Searching for the best lower bound from a fixed number of operators: one C–C σ bond and one lone pair of acrylonitrile with its C2–C3 bond stretched to 1.95 Å

Acrylonitrile (C₃H₃N, SMILES C=CC#N, with its heavy atoms numbered from the left), with its C2–C3 bond stretched from 1.41 to 1.95 Å. We keep 4 electrons in 3 localized RHF/6-31G orbitals, and freeze the other 24. Filled in the mean field: 1 = sp(N), 2 = σ(C2–C3). Empty: 3 = σ*(C2–C3).

Let a_p and b_p remove an up and a down electron from orbital p, and E_pq = a_p†a_q + b_p†b_q. Then H = Σ h_pq E_pq + ½ Σ (pq|rs) (E_pq E_rs − δ_qr E_ps) is defined by these rounded integrals, with h_pq = h_qp and (pq|rs) = (qp|rs) = (rs|pq). Any others are set to zero. That can drop small repulsion integrals, apart from their mean field, which we add to h. With that and the rounding, this H is only a model of the active space. Energies are in millihartree.
h11 = −1831, h22 = −1665, h33 = −1076, h12 = 32, h13 = 23, h23 = 150
(11|11) = 763, (11|22) = 234, (11|33) = 213, (22|22) = 569, (22|33) = 533, (33|33) = 595
(13|13) = 6, (23|23) = 147
(11|12) = −9, (11|13) = −45, (11|23) = −49, (22|12) = 3, (22|13) = 16, (22|23) = −53, (33|12) = 9, (33|13) = 22, (33|23) = 39
(12|23) = 10, (13|23) = 9

E₀ is the lowest energy of this finite-basis H for N↑ = 2 up and N↓ = 2 down electrons. Write u_p = a_p†a_p and d_p = b_p†b_p for the occupations. ⟨H⟩ is linear in the moments, the expectation values of normal-ordered products, which make up the reduced density matrices (RDMs). As H is real, we can take the state to be real, so that a product and its adjoint have the same moment. We also average every state over exchanging up and down, so that ⟨d1⟩ = ⟨u1⟩ and so on. Minimizing ⟨H⟩ over all values of the moments that meet a chosen set of necessary conditions is a semidefinite program, and gives a lower bound (the variational 2-RDM method, or bootstrap).

The N-representability conditions that we impose are:
- Sum rules: ⟨(N↑ − 2)X⟩ = ⟨(N↓ − 2)X⟩ = 0, where X is 1, a_p†a_q or b_p†b_q.
- Box bounds: a product of occupations has a moment between 0 and 1, and any other moment is within ±0.5.
- ⟨A†A⟩ ≥ 0 for each single operator A that is a product of one or two creators or annihilators.
- The square O†O has ⟨O†O⟩ ≥ 0 for every real combination O of the operators in a chosen basis, so that their moment matrix ⟨A†B⟩ is positive semidefinite. It has a block for each way of changing N↑ and N↓, up to exchanging them: a†a (with b†b and 1), a†b, aa, ba, a†a†, a†b†, a and a†. Complete blocks give the P (pair), Q (hole pair) and G (particle–hole) conditions. With only two holes, Q alone would already be exact.

This H is small enough to diagonalize, so we do that first. To make a trial state, we take the main kets of the exact lowest state, and optimize and round their amplitudes. This trial state, which we don't normalize, gives an upper bound. In its kets, pq creates the singlet pair a_p†b_q† + a_q†b_p†, and pp creates a_p†b_p†.
ψ = 200|11 22⟩ − 27|11 33⟩ + 4|11 23⟩ + 2|12 33⟩
Its energy is U ≈ −4743.935, and its correlation energy, counted from its first ket, is 20. The orbitals hold 2.00, 1.96 and 0.04 electrons. By the gap we mean U minus the lower bound, and by a gain or loss a rise or fall of the lower bound. We also solve with complete blocks beforehand, and use that bound and E₀ to judge our progress and decide when to stop.

We start with an empty basis. The bound is then −5576.

We may add 13 operators, and want the smallest gap. We first choose them greedily. At each step we look for single operators or small groups that would rule out the current minimizer, and shortlist them, mainly by cheap estimates that use ψ. We try each candidate by solving again, and keep the one that raises the bound most per operator. Those that we show or work through are picked afterwards: the winner, and a sample that favours large gains and violations. Choices are made before rounding, and ties or very near ties are broken arbitrarily. Gains, losses and computed bounds follow from the rounded gaps, so a very small gain or loss shows as zero. Moments, matrix entries, weights and other diagnostics are each rounded from unrounded values, so they can disagree in the last digits, or show as zero when small. Numbers are computed in floating point unless they are called proved. Proved bounds are rounded outwards, and the windows between them come from the printed numbers, as do percentages. By the minimizer we mean the optimal moments, taken near their analytic centre if they aren't unique.

The dual solution is a certificate: it writes ⟨H⟩ as the bound plus nonnegative terms, such as weighted squares. A term's slack is its value in ψ, so the slacks add up to the gap and show where the bound, or ψ, falls short. In a tight certificate, an operator's square can therefore have a large weight only if the operator nearly annihilates ψ. A certificate's split into squares isn't unique, so squares that we quote in different places can come from different splits. In tables, O combines the new operators, and perhaps some already in the basis, so that its square has a negative average at the minimizer.

Step 1. The gap is 832. We try 22 candidates, and show 9.
Terms with most slack, taking at most one from each block: 358(0.5 + ⟨d3a2†a3⟩) has 178; 294(0.5 + ⟨a2†b3†b2a3⟩) has 147.
The off-diagonal moments that lower the minimizer's energy most, relative to ψ, are ⟨a2†a3⟩ = −0.25 (0.02 in ψ; coefficient 600 in ⟨H⟩, counting every term with this moment), ⟨a2†b3†b2a3⟩ = −0.5 (0.00 in ψ; coefficient 294 in ⟨H⟩), ⟨a2†b2†b3a3⟩ = −0.5 (−0.13 in ψ; coefficient 294 in ⟨H⟩) and ⟨d2a2†a3⟩ = 0.5 (0.02 in ψ; coefficient −212 in ⟨H⟩).
add | O | ⟨O†O⟩ | in ψ | gain
u3, b2†b3 | u3 + b2†b3 | −1.0 | 0.03 | 179
a1†b1, a1†b3 | a1†b1 + a1†b3 | −1.5 | <0.01 | 183
a1†b3, a2†b2, a2†b3 | a2†b2 + a2†b3 − 0.9 a1†b3 | −3.3 | 0.01 | 67
a2†b3, a3†b3 | a2†b3 − a3†b3 | −1.0 | 0.01 | 179
b3a2, b1a3, b2a3, b3a3 | b3a2 + b1a3 + b2a3 + b3a3 | −6.0 | 0.02 | 453
b3a2, b1a3, b3a3 | b3a2 + b1a3 + b3a3 | −3.0 | 0.03 | 270
a1†b1†, a1†b3† | a1†b1† − a1†b3† | −1.5 | 0 | 183
a1†b1†, a1†b3†, a3†b1† | a1†b1† − 0.9 a1†b3† − 0.9 a3†b1† | −3.5 | 0 | 189
a1†b1†, a3†b1† | a1†b1† − a3†b1† | −1.5 | 0 | 183
We keep b3a2, b1a3, b2a3 and b3a3. Since b1a3 takes an electron from the nearly empty σ*(C2–C3), it nearly annihilates ψ, and its square averages to only 0.018 there. The new certificate has b1a3 in the square of b3a3 + 0.83 b1a3 + 0.56 b2a3 + 0.25 b3a2, with weight 87, and its cross terms with b1a3 supply all of the coefficient 36 of ⟨a1†b3†b2a3⟩ in ⟨H⟩.

Step 2. The gap is 379. We try 22 candidates, and show 13.
Terms with most slack: 294(0.5 + ⟨a2†b2†b3a3⟩) has 108; 122(0.5 − ⟨d1a1†a3⟩) has 61; 122(0.5 + ⟨d2a1†a3⟩) has 61.
(a) The minimizer has ⟨a1†b3†b2a2⟩ = −0.5 (0.00 in ψ; coefficient 40 in ⟨H⟩), ⟨d2a2†a3⟩ = 0.5 (0.02 in ψ; coefficient −212 in ⟨H⟩), ⟨u1d3⟩ = 0, ⟨u2d2⟩ = 1, ⟨u2d3⟩ = 0 and ⟨a1†b3†b2a3⟩ = 0. For O = b3a2 − b1a3 − 0.7 b2a2,
⟨O†O⟩ = ⟨u2d3⟩ + ⟨u1d3⟩ + 0.49⟨u2d2⟩ − 2⟨a1†b3†b2a3⟩ − 1.4⟨d2a2†a3⟩ + 1.4⟨a1†b3†b2a2⟩ = 0.00 + 0.00 + 0.49 + 0.00 − 0.70 − 0.70 = −0.91, against 0.47 in ψ.
Adding b2a2 would constrain ⟨a2†b2†b3a3⟩, ⟨a1†b3†b2a2⟩ and ⟨d2a2†a3⟩, whose box-bound terms have slack 108 + 20 + 5 = 133. It gains 148.
(b) The minimizer has ⟨a2†b2†b3a3⟩ = −0.5 (−0.13 in ψ; coefficient 294 in ⟨H⟩), ⟨u2⟩ = 1, ⟨u3⟩ = 0 and ⟨u2u3⟩ = 0. For O = b2†b3 + 0.4 a3†a2,
⟨O†O⟩ = [⟨u3⟩ − ⟨u2u3⟩] + 0.16[⟨u2⟩ − ⟨u2u3⟩] + 0.8⟨a2†b2†b3a3⟩ = 0.00 + 0.16 − 0.40 = −0.24, against 0.069 in ψ.
Adding a3†a2 and b2†b3 would constrain ⟨a2†b2†b3a3⟩, whose box-bound term has slack 108. They gain 116.
Gains from other candidates: a1†b2, a2†b2 and a3†b2 → 100; a2†b1 and a2†b3 → 122; a2†b3 and a3†b2 → 125; b1a1 → 61; b2a1 → 93; b3a1 and b2a2 → 154; b1a2 → 97; a1†b1† and a1†b3† → 122; a1†b2† and a3†b2† → 122; a1†b3†, a2†b2† and a3†b1† → 26; a2†b2† and a3†b3† → 125.
We keep b2a2, which takes a pair from σ(C2–C3). To see why b3a3 and b2a2 go together, note that b3a3|11 33⟩ = b2a2|11 22⟩. These kets have amplitudes −27 and 200 in ψ, so they cancel in b3a3 + 0.14 b2a2. Its square averages to 0.00022 in ψ, against 0.018 for b3a3 alone. The new certificate has b2a2 in the square of b3a3 + 0.16 b2a2 + 0.14 b1a3 − 0.03 b3a2 + …, with weight 906, and its cross terms with b2a2 supply all of the coefficient 294 of ⟨a2†b2†b3a3⟩ in ⟨H⟩.

Steps 3 to 9, showing only what we keep:
step | gap | add | O | ⟨O†O⟩ | in ψ | gain
3 | 230.9 | b1a2 | b3a2 + b1a3 + 0.7 b1a2 | −0.91 | 0.52 | 92.4
4 | 138.5 | b1a1 | b1a3 − b3a3 − 0.7 b1a1 | −0.92 | 0.53 | 53.8
5 | 84.7 | a1†b2, a2†b2 | a1†b2 − a2†b2 | −1.0 | <0.01 | 37.7
6 | 47.0 | a1†b1 | a1†b1 − a1†b2 | −0.49 | <0.001 | 13.2
7 | 33.8 | a1†b3 | a1†b1 + a1†b3 | −0.21 | <0.001 | 18.9
8 | 14.93 | a3†b3 | a1†b1 − a3†b3 | −1.0 | <0.01 | 9.00
9 | 5.93 | a2†b3 | a1†b2 − 0.8 a2†b3 | −0.040 | 0.012 | 4.07

With 13 operators added, the bound is −4745.797 and the gap is 1.862.

Later choices can make earlier ones redundant, so we next try swaps. We take out each of the added operators in turn, try up to 20 likely others in its place, and list the best of them. For up to seven rounds we make the best swap, unless it gains very little. After the first round, a table may show only the best swap and a random sample of the others.

Swap 1. The gap is 1.862.
Slack in each block or other part of the certificate, leaving out any that rounds to zero: box bounds 0.84, single operators 0.05, a†b 0.54, ba 0.43.
take out | gap without it | put in | gap then
a1†b1 | 41.8 | a2†b1 | 10.91
a1†b2 | 51.4 | a2†b1 | 4.18
a1†b3 | 26.77 | a2†b1 | 6.50
a2†b2 | 55.9 | a2†b1 | 5.84
a2†b3 | 5.93 | a3†b2 | 2.452
a3†b3 | 11.53 | b3a1 | 5.60
b1a1 | 7.01 | a3†b1 | 1.300
b1a2 | 19.58 | a3†b2 | 1.278
b2a2 | 127.4 | a3†b2 | 1.874
b3a2 | 1.941 | a2†b1 | 0.615
b1a3 | 1.959 | a2†b1 | 0.622
b2a3 | 1.882 | a2†b1 | 0.587
b3a3 | 151.1 | a3†b2 | 6.24
Without b2a3, the minimizer has ⟨a1†b1†b2a2⟩ = 0.5 (0.00 in ψ; coefficient 0 in ⟨H⟩), ⟨u1⟩ = 0.99, ⟨u2⟩ = 0.99 and ⟨u1d2⟩ = 0.99. For O = a1†b2 + a2†b1,
⟨O†O⟩ = [⟨u2⟩ − ⟨u1d2⟩] + [⟨u1⟩ − ⟨u1d2⟩] − 2⟨a1†b1†b2a2⟩ = 0.00 + 0.00 − 1.00 = −1.00, against 0.02 in ψ.
We swap b2a3 for a2†b1.

Swap 2. The gap is 0.587.
take out | gap without it | put in | gap then
a1†b2 | 4.30 | a3†b2 | 2.531
a1†b3 | 25.68 | b2a3 | 6.50
a2†b2 | 167.9 | b2a3 | 5.84
a2†b3 | 7.21 | a3†b2 | 1.717
b1a3 | 0.652 | a3†b2 | 0.272
b3a3 | 151.1 | a3†b2 | 6.21
Without b1a3, the minimizer has ⟨d2a1†a3⟩ = −0.063 (0.00 in ψ; coefficient 64 in ⟨H⟩), ⟨u2⟩ = 0.985, ⟨u3⟩ = 0.019, ⟨u1d2⟩ = 0.985, ⟨u2d3⟩ = 0.005, ⟨a1†b3†b2a2⟩ = −0.001 and ⟨a2†b2†b3a3⟩ = −0.135. For O = a1†b2 + a2†b3 − 0.2 a3†b2,
⟨O†O⟩ = [⟨u2⟩ − ⟨u1d2⟩] + [⟨u3⟩ − ⟨u2d3⟩] + 0.04[⟨u2⟩ − ⟨u2d3⟩] − 2⟨a1†b3†b2a2⟩ + 0.4⟨d2a1†a3⟩ + 0.4⟨a2†b2†b3a3⟩ = 0.000 + 0.014 + 0.039 + 0.002 − 0.025 − 0.054 = −0.024, against 0.0042 in ψ.
We swap b1a3 for a3†b2.

Swap 3. The gap is 0.272.
Terms with most slack: the square of b3a3 + 0.14 b2a2 − 0.04 b3a2 + … with weight 782 has 0.19; the square of a1†b3 + 0.3 a1†b1 − 0.26 a3†b3 + 0.22 a1†b2 + … with weight 437 has 0.05.
take out | gap without it | put in | gap then
a1†b1 | 6.73 | a3†b1 | 6.25
a1†b2 | 2.626 | a3†b1 | 1.099
a2†b1 | 1.104 | a3†b1 | 0.040
b1a1 | 6.21 | a3†b1 | 0.035
b3a2 | 0.273 | a3†b1 | 0.035
Without b1a1, the minimizer has ⟨a1†b1†b3a3⟩ = −0.5 (0.00 in ψ; coefficient 12 in ⟨H⟩), ⟨u1⟩ = 1.00, ⟨u3⟩ = 0.02 and ⟨u1d3⟩ = 0.02. For O = a1†b3 − 0.4 a3†b1,
⟨O†O⟩ = [⟨u3⟩ − ⟨u1d3⟩] + 0.16[⟨u1⟩ − ⟨u1d3⟩] + 0.8⟨a1†b1†b3a3⟩ = 0.00 + 0.16 − 0.40 = −0.24, against 0.16 in ψ.
We swap b1a1 for a3†b1.

Swap 4. The gap is 0.035.
Terms with most slack: the square of a1†b3 + 0.09 a1†b1 + 0.03 a2†b3 + … with weight 1338 has 0.034.
take out | gap without it | put in | gap then
a1†b1 | 6.25 | – | –
a1†b2 | 1.099 | – | –
a1†b3 | 58.6 | b3a1 | 7.64
a2†b1 | 0.040 | – | –
a2†b2 | 167.4 | b2a3 | 0.823
a2†b3 | 5.29 | b3a1 | 1.444
a3†b1 | 6.21 | b1a1 | 0.272
a3†b2 | 0.886 | b1a1 | 0.615
a3†b3 | 171.3 | b2a3 | 24.17
b1a2 | 0.035 | – | –
b2a2 | 0.035 | – | –
b3a2 | 0.035 | – | –
b3a3 | 0.035 | – | –
These swaps would gain very little, if anything, so we stop.

A greedy search favours the blocks that it has already opened. So for each block that lacks more than 3 operators at the start, we also try filling it first, and using the others only once it stops gaining. In both stages we undo any last steps that gain little per operator. These are the operators picked, with the gap after each:
Block a†a first: a2†a3 and d3 → 653; b2†b3 → 506; a1†a3 → 363; b3†b2 → 230.1; d2 → 163.7; a1†a2 → 87.7; u2 → 15.16; b3†b1 → 9.07; b1†b3 → 3.06; a3†a2 → 2.244; u1 → 2.196.
Block a†b first: a1†b1 and a1†b3 → 649; a2†b2, a2†b3 and a3†b3 → 243.1; a3†b2 → 96.1; a1†b2 → 6.24; a3†b1 → 0.040; a2†b1 → 0.035; a2†b2† and a3†b3† → 0.023.
Block ba first: b3a2, b1a3, b2a3 and b3a3 → 379; b2a2 → 230.9; b1a2 → 138.5; b1a1 → 84.7; b3a1 → 78.4; a1†b2 and a2†b2 → 40.6; a1†b1 → 27.45; a1†b3 → 8.76; a2†b3 → 5.60.
Block a†b† first: a1†b1† and a1†b3† → 649; a2†b2†, a2†b3† and a3†b2† → 453; a1†b2† → 159.1; a3†b3† → 6.02; a3†b1† → 0.022.
We also try a beam search, with a tighter shortlist. It extends each basis by only its most promising candidates, and keeps the best four such bases of each size, counting those with equal gaps as one. It picks these, with the gap after each: a2†a3 and d3 → 653; b2†b3 → 506; a1†a3 → 363; b3†b2 → 230.1; d1 → 170.1; the constant → 91.2; a1†a2 → 15.18; b3†b1 → 8.97; b1†b3 → 2.972; a3†a2 → 2.406; a2†b2† and a3†b3† → 0.472.

We can also work downwards, by completing blocks and then repeatedly dropping the new operators that the certificate needs least, until few enough are left:
blocks completed | new operators | gap with them all | left after pruning | gap
all | 58 | 0.022 | a3†a2, b2†b3, b3†b1, b3†b2, a1†b1†, a1†b2†, a1†b3†, a2†b1†, a2†b2†, a2†b3†, a3†b1†, a3†b2†, a3†b3† | 0.022
We also try completing block a†a, but even that doesn't beat the greedy choice, so we don't prune it.

The best choice that we kept is a1†b1†, a1†b2†, a1†b3†, a2†b2†, a2†b3†, a3†b1†, a3†b2† and a3†b3†, with a gap of 0.022 against the greedy 1.862. It has 0 operators in common with the greedy choice.

Completing every block, which gives all of P, Q and G, would leave a gap of 0.022. Adding the T1 and T2 conditions as well, ⟨O†O + OO†⟩ ≥ 0 for every cubic O, would leave 0.022.

For a proof in whole numbers, we take the conditions that we chose, and leave out operators or split blocks wherever that loses little. We then search for whole numbers near their sum-of-squares certificate for 20⟨H⟩, by lattice reduction and simulated annealing. Each Gram matrix Z below is given by its lower triangle. It is positive semidefinite, since in Gaussian elimination every pivot is positive, and so Σ Z_AB ⟨A†B⟩ ≥ 0.

a1†b2†: 49650
a1†b1†: −1760 44545
a2†b2†: −1280 0 22540
a1†b3†: −3480 −1332 295 13246
a3†b1†: 0 −1348 105 120 12896
a3†b2†: −240 0 −1830 219 −530 10486
a2†b3†: 400 0 −1810 −510 141 2940 10342
a3†b3†: 360 120 2940 0 0 23 17 400
Pivots: 49650, 44483, 22507, 12953, 12854, 10310, 9411, 0.31

Sum rules: (N↑ − 2)(34780 + 1218 u1 + 480 a1†a3 + 8142 u2 − 3920 a2†a3 + 7050 u3 − 29122 d1 + 2800 b1†b2 + 1760 b1†b3 − 11160 d2 + 3040 b2†b3 + 11500 d3)
Subtract the averages of all these from 20⟨H⟩. For example, these coefficients of 20⟨H⟩ split as follows:
⟨a2†a3⟩: 12000 = 14160 (a†b†) − 2160 (sum rules)
⟨u1a2†a3⟩: −3920 = −3920 (sum rules)
⟨d1a2†a3⟩: −3920 = −6960 (a†b†) + 3040 (sum rules)
⟨d2a2†a3⟩: −4240 = −7280 (a†b†) + 3040 (sum rules)
⟨a2†b2†b3a3⟩: 5880 = 5880 (a†b†)
⟨d3a2†a3⟩: 3120 = 80 (a†b†) + 3040 (sum rules)
The remainder is −94545 − 164⟨u1⟩ + 12⟨u1u3⟩ − 163⟨u1d1⟩ − 8⟨u1d2⟩ + 248⟨u2u3⟩ + 152⟨u2d3⟩, which by the box bounds is at least −94880.
So E₀ ≥ −94880/20. The computed bound was −4743.957, so this shorter proof gives up 0.043.

With the trial state, we have proved −4744.000 ≤ E₀ ≤ −4743.935, a window of 0.065, or 0.33% of ψ's correlation energy. Our earlier diagonalization gave E₀ ≈ −4743.958, so the lower bound is off by 0.042 and the upper by 0.023.